The scattering parameter of the finite-range potential (1 − r³)²/r in four dimensions, ℓ = 0, bounded by its Born series

In the continuum in four dimensions, H = −∇² + g v(r) (ħ = 1, mass ½), with v(r) = (1 − r³)²/r for r < 1 and v = 0 beyond. At zero energy and ℓ = 0 the radial function R approaches 1 − a/r². How tightly do N Born terms confine a at g = 150 and g = −4.8, and what changes with ℓ = 1?

Bounds are rounded outwards (lower ones down, upper ones up), as is the limit on the eigenvalues x, but coefficients in formulas go to the nearest. Percentages, except shares of μ, come from the printed numbers.

Expand R = Σ(−g)ⁿfₙ from the free solution f₀ = 1. Later orders are bounded and solve −fₙ₊₁″ − 3fₙ₊₁′/r = v fₙ with fₙ₊₁′(1) = −2fₙ₊₁(1). Then a = m₀g − m₁g² + m₂g³ − …, with mₙ = fₙ₊₁(1).

v f₀ = 1/r − 2r² + r⁵
f₁ = 9/28 − r/3 + r⁴/12 − r⁷/63
m₀ = 1/18 ≈ 0.05555556
v f₁ = 9/(28r) − 1/3 − 9r²/14 + 3r³/4 + 9r⁵/28 − 65r⁶/126 + 29r⁹/252 − r¹²/63
f₂ = 5813/86240 − 3r/28 + r²/24 + 3r⁴/112 − 3r⁵/140 − r⁷/196 + 13r⁸/2016 − 29r¹¹/36036 + r¹⁴/14112
m₁ = 23/2912 ≈ 0.007898352
m₂ ≈ 0.001260138, m₃ ≈ 0.0002066367, m₄ ≈ 0.00003414722, m₅ ≈ 5.656113×10⁻⁶, m₆ ≈ 9.375554×10⁻⁷

These are moments of a positive measure μ on the eigenvalues x of the Birman–Schwinger kernel K = √v (−∇²)⁻¹ √v, and a = ∫ g dμ/(1 + gx). Here Tr K = 9/28 ≈ 0.32143 and Tr K² = 97/3080 ≈ 0.031494, which exceeds each x², so 0 < x < 1/5.6. For g > −5.6, Jensen's inequality for dμ shows that (g/18)/(1 + 207g/1456) is below a for repulsion and above it for attraction. For x dμ it gives a ≤ g/18 − (23g²/2912)/(1 + 0.159544g). For (1 − 5.6x)dμ, whose mean is (m₁ − 5.6m₂)/(m₀ − 5.6m₁) ≈ 0.0743128, it gives a ≥ 0.0193968g/(1 + 0.0743128g) + 0.0361588g/(1 + 5g/28). With m₀m₂ − m₁² ≈ 7.6237×10⁻⁶, m₀m₃ − m₁m₂ ≈ 1.5268×10⁻⁶ and m₁m₃ − m₂² ≈ 4.4140×10⁻⁸, the two-point Gauss rule sharpens the first formula to (g/18 + 0.00322773g²)/(1 + 0.200269g + 0.00578988g²). Decimals are shown rounded, while these formulas, the Born sums and the bounds use unrounded ones. The tables use such rules for N moments, fixing nodes at the ends of the range as needed (Radau, Lobatto), and gaps are relative to a as found by direct integration.

At g = 150 the series diverges, its radius being below m₀/m₁ ≈ 7.034:
N | Born sum | lower | upper | gap
1 | 8.333 | 0.299 | 8.34 | 1440%
2 | −169.4 | 0.373 | 1.94 | 281%
3 | 4084 | 0.434 | 1.206 | 139%
4 | −100500 | 0.501 | 0.995 | 89%
5 | 2493000 | 0.508 | 0.643 | 24%
6 | −6.193×10⁷ | 0.544 | 0.631 | 16%
7 | 1.540×10⁹ | 0.545 | 0.569 | 4.3%
Direct integration (uncertified) gives 0.557, so the upper bound has 89% of the slack at N = 4. The hard sphere's a ≤ 1 beats the upper bound up to N = 3.

At g = −4.8 the sector has no bound state, since 4.8 < 5.6:
N | Born sum | lower | upper | gap
1 | −0.2667 | −1.87 | −0.26 | 143%
2 | −0.4486 | −1.55 | −0.83 | 64%
3 | −0.5880 | −1.36 | −1.043 | 28%
4 | −0.6977 | −1.26 | −1.1173 | 13%
5 | −0.7847 | −1.149 | −1.12291 | 2.3%
6 | −0.8539 | −1.1267 | −1.123523 | 0.28%
7 | −0.9089 | −1.12369 | −1.1235471 | 0.013%
Direct integration (uncertified) gives −1.1235485, so the four-term sum misses by 38% and the Gauss rule by 0.56%.

With ℓ = 1, R approaches r − a/r³, R/r = Σ(−g)ⁿfₙ, f₀ = 1 and −fₙ₊₁″ − 5fₙ₊₁′/r = v fₙ with fₙ₊₁′(1) = −4fₙ₊₁(1):
v f₀ = 1/r − 2r² + r⁵
f₁ = 9/56 − r/5 + r⁴/16 − r⁷/77
m₀ = 9/880 ≈ 0.01022727
v f₁ = 9/(56r) − 1/5 − 9r²/28 + 37r³/80 + 9r⁵/56 − 1041r⁶/3080 + 109r⁹/1232 − r¹²/77
f₂ = 575667/37945600 − 9r/280 + r²/60 + 9r⁴/896 − 37r⁵/3600 − 9r⁷/4312 + 347r⁸/98560 − 109r¹¹/203280 + r¹⁴/19404
m₁ = 13/31680 ≈ 0.0004103535
m₂ ≈ 0.00002079734, m₃ ≈ 1.135551×10⁻⁶
Now Tr K = 9/56 ≈ 0.16071 and Tr K² = 12231/2710400 ≈ 0.0045126, so 0 < x < 1/14.8. For g > −14.8, 0.00654566g/(1 + 0.0246875g) + 0.00368161g/(1 + 5g/74) ≤ a ≤ 9g/880 − (13g²/31680)/(1 + 0.0506815g). At g = 150 that is 0.258 ≤ a ≤ 0.461, around the integrated 0.314, a gap of 65% instead of 139%. The Gauss rule (9g/880 + 0.000300393g²)/(1 + 0.0694952g + 0.000754869g²) gives a ≥ 0.291. Numerically, the largest x is 1/17.42 instead of 1/6.031, and its share of μ 56% instead of 81%.